A quantum dot of 13 unit cubes in three layers

Layer 1:
· · · ·
A · · ·
B · · ·

Layer 2:
· · · ·
C D E ·
F G H I

Layer 3:
· J · ·
K L · ·
· M · ·

Layers are stacked along z, with x to the right and y up the page. Bound the lowest eigenvalue λ of the continuum −∇² in the union of A to M, with ψ = 0 on its surface. How is the kinetic energy shared between the directions?

Bounds, including the ranges in percent, are rounded outwards (lower ones down, upper ones up). Gaps and those ranges come from the printed bounds.

Enlarging the dot lowers λ, so the enclosing 4×3×3 box gives λ ≥ π²(1/16 + 1/9 + 1/9) ≥ 2.810. The ball of the same volume 13, with a radius just under 1.4587, lies lower too (Faber–Krahn), so λ ≥ π²/1.4587² ≥ 4.638. Along a wall-to-wall chord of length ℓ, the kinetic energy is at least π²/ℓ² per unit probability. Summed over the axis-parallel chords through a point, 1/ℓ² is 1/9 + 1/9 + 1/4 = 17/36 in C; 1/16 + 1/4 + 1/4 = 9/16 in F and G; 1/9 + 1/4 + 1/4 = 11/18 in D and L; 1/16 + 1/4 + 1 = 21/16 in H; 1/9 + 1/4 + 1 = 49/36 in A, E, K and M; 1/4 + 1/4 + 1 = 3/2 in B; and no less in I and J. So λ ≥ 17π²/36 ≥ 4.660.

A plane section, which costs at least its own lowest level (certified separately), can replace two of the chords. Each cube then pays for its section and for the chord normal to it.

normal | sections and their lower bounds | a cheapest cube | λ ≥
x | ABCFK, DGJLM 4.69; EH 12.33; I 19.73 | F: 4.69 + π²/16 | 5.30
y | ACDEKL 4.47; BFGHIM 7.65; J 19.73 | L: 4.47 + π²/9 | 5.56
z | CDEFGHI 3.49; JKLM 8.10; AB 12.33 | C: 3.49 + π²/9 | 4.58

The inscribed 3×2×1 box CDEFGH gives λ ≤ 49π²/36 ≤ 13.44. A better trial state mixes the normalized ground states of four boxes, each extended by zero: u₁ on CDEFGH (3×2×1, level 13.44), u₂ on ABCF (1×2×2, level 14.81), u₃ on CDKL (2×1×2, level 14.81) and u₄ on DGLM (1×2×2, level 14.81). Where they overlap, (∫uᵢuⱼ, ∫∇uᵢ·∇uⱼ) is (0.214, 1.30) for u₁u₂; (0.291, 1.77) for u₁u₃; (0.429, 2.60) for u₁u₄; (0.114, 0.283) for u₂u₃; (0.360, 2.67) for u₃u₄. These are rounded to the safe side, and ψ = 10u₁ + 4u₂ + 6u₃ + 7u₄ has ∫ψ² ≥ 348.812 and ∫|∇ψ|² ≤ 3758.074, so λ ≤ 10.78.

Hersch's method gives each shared face its own number p, and adds p∫ψ² over that face to the energy on one side and −p∫ψ² on the other, which changes nothing in total. Each cube then separates into intervals with these Robin coefficients at their ends (∞ at walls), and λ is at least the lowest cube's level. The table gives each interval's two coefficients and its ground state, with rounded constants and coordinates measured within the cube, and adds up the exact levels, each rounded down.

cube | x ends: ground state | y | z | level ≥
A | (∞, ∞): sin(πx) | (−0.2, ∞): sin(1.43(1−y)) | (∞, −2): sinh(1.92z) | 9.86 + 2.05 − 3.67 = 8.24
B | (∞, ∞): sin(πx) | (∞, 0.2): sin(1.69y) | (∞, −2.2): sinh(2.14z) | 9.86 + 2.85 − 4.58 = 8.13
C | (∞, −0.1): sin(1.50x) | (0.6, ∞): sin(1.88(1−y)) | (2, 1.1): cos(1.54z − 0.92) | 2.26 + 3.53 + 2.36 = 8.15
D | (0.1, 2.1): sin(1.15(1−x) + 0.50) | (0.4, ∞): sin(1.79(1−y)) | (∞, 0.7): sin(1.92z) | 1.33 + 3.20 + 3.68 = 8.21
E | (−2.1, ∞): sinh(2.03(1−x)) | (0.1, ∞): sin(1.63(1−y)) | (∞, ∞): sin(πz) | −4.12 + 2.66 + 9.86 = 8.40
F | (∞, −0.4): sin(1.26x) | (∞, −0.6): sin(1.05y) | (2.2, ∞): sin(2.33(1−z)) | 1.59 + 1.10 + 5.41 = 8.10
G | (0.4, 2): sin(1.30(1−x) + 0.57) | (∞, −0.4): sin(1.26y) | (∞, 1.6): sin(2.20z) | 1.67 + 1.59 + 4.83 = 8.09
H | (−2, 3.4): sinh(1.98(1−x) + 0.67) | (∞, −0.1): sin(1.50y) | (∞, ∞): sin(πz) | −3.93 + 2.26 + 9.86 = 8.19
I | (−3.4, ∞): sinh(3.39(1−x)) | (∞, ∞): sin(πy) | (∞, ∞): sin(πz) | −11.51 + 9.86 + 9.86 = 8.21
J | (∞, ∞): sin(πx) | (−3.4, ∞): sinh(3.39(1−y)) | (∞, ∞): sin(πz) | 9.86 − 11.51 + 9.86 = 8.21
K | (∞, −1.4): sinh(1.14x) | (∞, ∞): sin(πy) | (−1.1, ∞): sinh(0.553(1−z)) | −1.31 + 9.86 − 0.31 = 8.24
L | (1.4, ∞): sin(2.15(1−x)) | (0.9, 3.4): sin(1.63(1−y) + 0.45) | (−0.7, ∞): sin(0.921(1−z)) | 4.61 + 2.65 + 0.84 = 8.10
M | (∞, ∞): sin(πx) | (∞, −0.9): sin(0.542y) | (−1.6, ∞): sinh(1.43(1−z)) | 9.86 + 0.29 − 2.04 = 8.11

Hence λ ≥ 8.09, set by G, which beats the planes' 5.56. Subdividing tightens this. Each row below uses the optimal p on its grid for the lower bound, and Rayleigh–Ritz with piecewise triquadratic functions for the upper one. Graded parts grow as 1:3:5 from both ends.

parts per side | numbers p | functions | lower | upper | gap/upper | time
1 | 17 | 35 | 8.17 | 9.58 | 15% | 10 ms
2 equal | 224 | 519 | 8.50 | 9.37 | 9.3% | 60 ms
4 equal | 2144 | 5327 | 8.84 | 9.28 | 4.7% | 0.6 s
4 graded | 2144 | 5327 | 8.95 | 9.25 | 3.2% | 0.8 s
6 graded | 7632 | 19415 | 9.07 | 9.23 | 1.7% | 5.2 s

Let T be the ground state's kinetic energy along one axis. Multiplying that term by t is the same as dividing lengths along the axis by √t, and the new level is at most 9.23 + (t − 1)T.

axis | t | lower | upper | hence
x | 0.64 | 7.87 | 8.13 | T ≤ 3.78
x | 1.44 | 9.99 | 10.30 | T ≥ 1.72
y | 0.64 | 7.83 | 8.08 | T ≤ 3.89
y | 1.44 | 10.16 | 10.48 | T ≥ 2.11
z | 0.64 | 7.56 | 7.78 | T ≤ 4.64
z | 1.44 | 10.31 | 10.66 | T ≥ 2.45

With 9.07 ≤ λ ≤ 9.23, T is 18% to 42% of λ along x (the best trial state has 29.3%), 22% to 43% of λ along y (the best trial state has 32.1%) and 26% to 52% of λ along z (the best trial state has 38.6%).